Handy–Bessis bounds for the well 2x⁴ − 0.5x³

A particle on the whole line has H = ½p² + V, with V = 2x⁴ − 0.5x³ and ħ = m = 1. Bound the lowest level, E₀.

Bounds, including derived ones, are rounded outwards (lower ones down, upper ones up). Widths come from the printed numbers.

The lowest state has no node, so μₜ = ∫xᵗψ dx are the moments of a positive measure. For a test function h, (H − E)h = R with
  R = −0.5h″ + (2x⁴ − 0.5x³ − E)h.
At E = E₀, ∫Rψ dx = 0. Taking h = xᵗ gives
  2μₜ₊₄ − 0.5μₜ₊₃ − Eμₜ − 0.5t(t − 1)μₜ₋₂ = 0
With μ₀ = 1, in terms of E, μ₁, μ₂ and μ₃,
  μ₄ = 0.5E + 0.25μ₃
  μ₅ = (2E + 8Eμ₁ + μ₃)/16
  μ₆ = (32 + 2E + 8Eμ₁ + 32Eμ₂ + μ₃)/64
  μ₇ = (32 + 2E + 384μ₁ + 8Eμ₁ + 32Eμ₂ + μ₃ + 128Eμ₃)/256

Their Hankel matrix must be positive. For instance,
  μ₂μ₄ − μ₃² = 0.5Eμ₂ + 0.25μ₂μ₃ − μ₃² ≥ 0
  μ₄μ₆ − μ₅² = (8E − 2E²μ₁ + 8E²μ₂ + 4μ₃ − 8E²μ₁² − Eμ₁μ₃ + 4Eμ₂μ₃)/32 ≥ 0
Where that fails, some h has R > 0, which the integral above forbids at E₀. At E = 0.66,
  h = x⁴ − 0.3x³ − 4x² + 0.6x + 5.3
  h″ = 12x² − 1.8x − 8
  R = 2x⁸ − 1.1x⁷ − 7.85x⁶ + 3.2x⁵ + 9.64x⁴ − 2.452x³ − 3.36x² + 0.504x + 0.502
R is positive, with minimum 0.096 at x ≈ −0.442. As h > 0 too, the local energy E + R/h exceeds E, and E₀ > 0.66 (Barta).
At E = 0.96,
  h = x⁶ − 0.4x⁵ − 10x⁴ + 2.6x³ + 34x² − 4x − 35.7
  h″ = 30x⁴ − 8x³ − 120x² + 15.6x + 68
  R = 2x¹⁰ − 1.3x⁹ − 19.8x⁸ + 10.2x⁷ + 65.74x⁶ − 24.616x⁵ − 74.8x⁴ + 19.354x³ + 27.36x² − 3.96x + 0.272
R is positive, with minimum 0.082 at x ≈ −0.895. Here h changes sign at x ≈ −1.36 and 1.43. Kept only where h < 0, so that hR < 0, the test function is a trial state of energy below E, so E₀ < 0.96.
The table has the best bounds found as more moments are used, each with an exactly checked h. Diagonalization guides the search for E. The interval's width is relative to the first excitation energy, E₁ − E₀ ≈ 2.16.

moments up to | matrix size | E₀ | width | seconds
x⁴ | 3 | ≥ −0.1 | — | 0.01
x⁶ | 4 | ≥ −0.1 | — | 0.01
x⁸ | 5 | ≥ 0.70 | — | 0.02
x¹⁰ | 6 | [0.70, 0.93] | 0.11 | 0.03
x¹² | 7 | [0.72, 0.91] | 0.088 | 0.04
x¹⁴ | 8 | [0.805, 0.91] | 0.049 | 0.04
x¹⁶ | 9 | [0.805, 0.8356] | 0.014 | 0.05
x²⁰ | 11 | [0.8297, 0.8322] | 0.0012 | 0.06
x²⁴ | 13 | [0.83067, 0.83127] | 2.8×10⁻⁴ | 0.08
x²⁸ | 15 | [0.830775, 0.830803] | 1.3×10⁻⁵ | 0.1
x³² | 17 | [0.830781, 0.8307905] | 4.4×10⁻⁶ | 0.1
x⁴⁰ | 21 | [0.83078830, 0.83078843] | 6.0×10⁻⁸ | 0.3

Any positive factor may multiply both the measure and the test function, which changes the recursion. With moments up to x¹⁰, and factors scaled to the diagonalized state's size:

factor | E₀ | width
exp(−0.4x²) | [0.76, 1.00] | 0.11
exp(−x²) | [0.811, 0.866] | 0.025
exp(−3x²) | [−3.8, 1.08] | 2.3

With the factor exp(−x²),
  R = −0.5h″ + 2xh′ + (2x⁴ − 0.5x³ − 2x² + 1 − E)h
  2μₜ₊₄ − 0.5μₜ₊₃ − 2μₜ₊₂ + [(2t + 1) − E]μₜ − 0.5t(t − 1)μₜ₋₂ = 0
At E = 0.8,
  h = x⁶ − 0.7x⁵ − 6x⁴ + 2x³ + 5x² + 3x + 25.5
  h′ = 6x⁵ − 3.5x⁴ − 24x³ + 6x² + 10x + 3
  h″ = 30x⁴ − 14x³ − 72x² + 12x + 10
  R = 2x¹⁰ − 1.9x⁹ − 13.65x⁸ + 8.4x⁷ + 33.2x⁶ − 7.64x⁵ − 24.7x⁴ + 0.65x³ + 6x² + 0.6x + 0.1
R is positive, with minimum 0.085 at x ≈ −0.0515. Also h > 0, so E₀ > 0.8.
At E = 0.88,
  h = x⁶ + 30x⁵ + 400x⁴ − 130x³ − 200x² − 200x − 1600
  h′ = 6x⁵ + 150x⁴ + 1600x³ − 390x² − 400x − 200
  h″ = 30x⁴ + 600x³ + 4800x² − 780x − 400
  R = 2x¹⁰ + 59.5x⁹ + 783x⁸ − 520x⁷ − 1122.88x⁶ + 263.6x⁵ + 533x⁴ + 104.4x³ − 24x² − 34x + 8
R is positive, with minimum 1.6 at x ≈ 0.239. Here h changes sign at x ≈ −1.39 and 1.60, so E₀ < 0.88.

moments up to | E₀ with this factor | width | seconds
x⁴ | ≥ 0.2 | — | 0.009
x⁶ | [0.60, 1.27] | 0.31 | 0.01
x⁸ | [0.61, 0.89] | 0.13 | 0.02
x¹⁰ | [0.811, 0.866] | 0.025 | 0.02
x¹² | [0.824, 0.848] | 0.011 | 0.02
x¹⁴ | [0.824, 0.8318] | 0.0036 | 0.03
x¹⁶ | [0.83030, 0.83127] | 4.5×10⁻⁴ | 0.04
x²⁰ | [0.83066, 0.830810] | 6.9×10⁻⁵ | 0.06
x²⁴ | [0.8307856, 0.830796] | 4.8×10⁻⁶ | 0.09
x²⁸ | [0.83078816, 0.83078855] | 1.8×10⁻⁷ | 0.1

Together, these bounds put E₀ in [0.83078830, 0.83078843]. E₀ is concave in the coefficient of x³ in V, with slope ⟨x³⟩. The same method gives E₀ ≥ 0.8201453 at −0.7 and E₀ ≥ 0.8377444 at −0.3. The chords to E₀ ≤ 0.83078843 at −0.5 put ⟨x³⟩ in [0.034, 0.054], and diagonalization gives 0.044.

Perturbation theory about the oscillator 2x², whose lowest state is exp(−x²), multiplies that state by 1 + h₁ + h₂ + …, with
  h₁ = (3x + 3x² + 2x³ − 6x⁴)/24
  h₂ = (−1440x + 2295x² − 840x³ + 1590x⁴ − 1056x⁵ + 320x⁶ − 480x⁷ + 720x⁸)/23040
Its partial sums, of the terms as rounded, compare with the best bounds on E₀ as follows.

order | energy term | sum | (sum − nearer bound)/(E₁ − E₀)
0 and 1 | 0.875 | 0.8750 | 0.020
2 | −51/512 ≈ −0.0996 | 0.7754 | −0.026
3 | 375/2048 ≈ 0.1831 | 0.9585 | 0.059
4 | ≈ −0.5180 | 0.4405 | −0.18
5 | ≈ 1.8798 | 2.3203 | 0.69
6 | ≈ −8.2927 | −5.9724 | −3.1

Let E* be the lowest level for V = 2x⁴ − 0.25x³. With test functions exp(−x²) h,
  R = −0.5h″ + 2xh′ + (2x⁴ − 0.25x³ − 2x² + 1 − E)h
  2μₜ₊₄ − 0.25μₜ₊₃ − 2μₜ₊₂ + [(2t + 1) − E]μₜ − 0.5t(t − 1)μₜ₋₂ = 0
  μ₄ = −0.5 + 0.5E + μ₂ + 0.125μ₃
  μ₅ = (−4 + 4E − 96μ₁ + 32Eμ₁ + 8μ₂ + 65μ₃)/64
  μ₆ = (−4 + 260E − 96μ₁ + 32Eμ₁ − 760μ₂ + 256Eμ₂ + 129μ₃)/512
At E = 0.815,
  h = x⁶ − 0.4x⁵ − 6x⁴ + x³ + 4.4x² + 1.3x + 24
  h′ = 6x⁵ − 2x⁴ − 24x³ + 3x² + 8.8x + 1.3
  h″ = 30x⁴ − 8x³ − 72x² + 6x + 8.8
  R = 2x¹⁰ − 1.05x⁹ − 13.9x⁸ + 4.3x⁷ + 32.735x⁶ − 4.574x⁵ − 25.235x⁴ + 1.585x³ + 6.414x² − 0.1595x + 0.04
R is positive, with minimum 0.039 at x ≈ 0.0124. Also h > 0, so E* > 0.815.
At E = 0.9,
  h = x⁴ − 0.1x³ − 0.5x² − 0.3x − 4
  h′ = 4x³ − 0.3x² − x − 0.3
  h″ = 12x² − 0.6x − 1
  R = 2x⁸ − 0.45x⁷ − 2.975x⁶ − 0.275x⁵ + 1.175x⁴ + 0.99x³ − 0.05x² − 0.33x + 0.1
R is positive, with minimum 0.030 at x ≈ 0.309. Here h changes sign at x ≈ −1.44 and 1.57, so E* < 0.9.
Moments up to x²⁸ put E* in [0.83892911, 0.83892948], and E* − E₀ in [0.00814068, 0.00814118].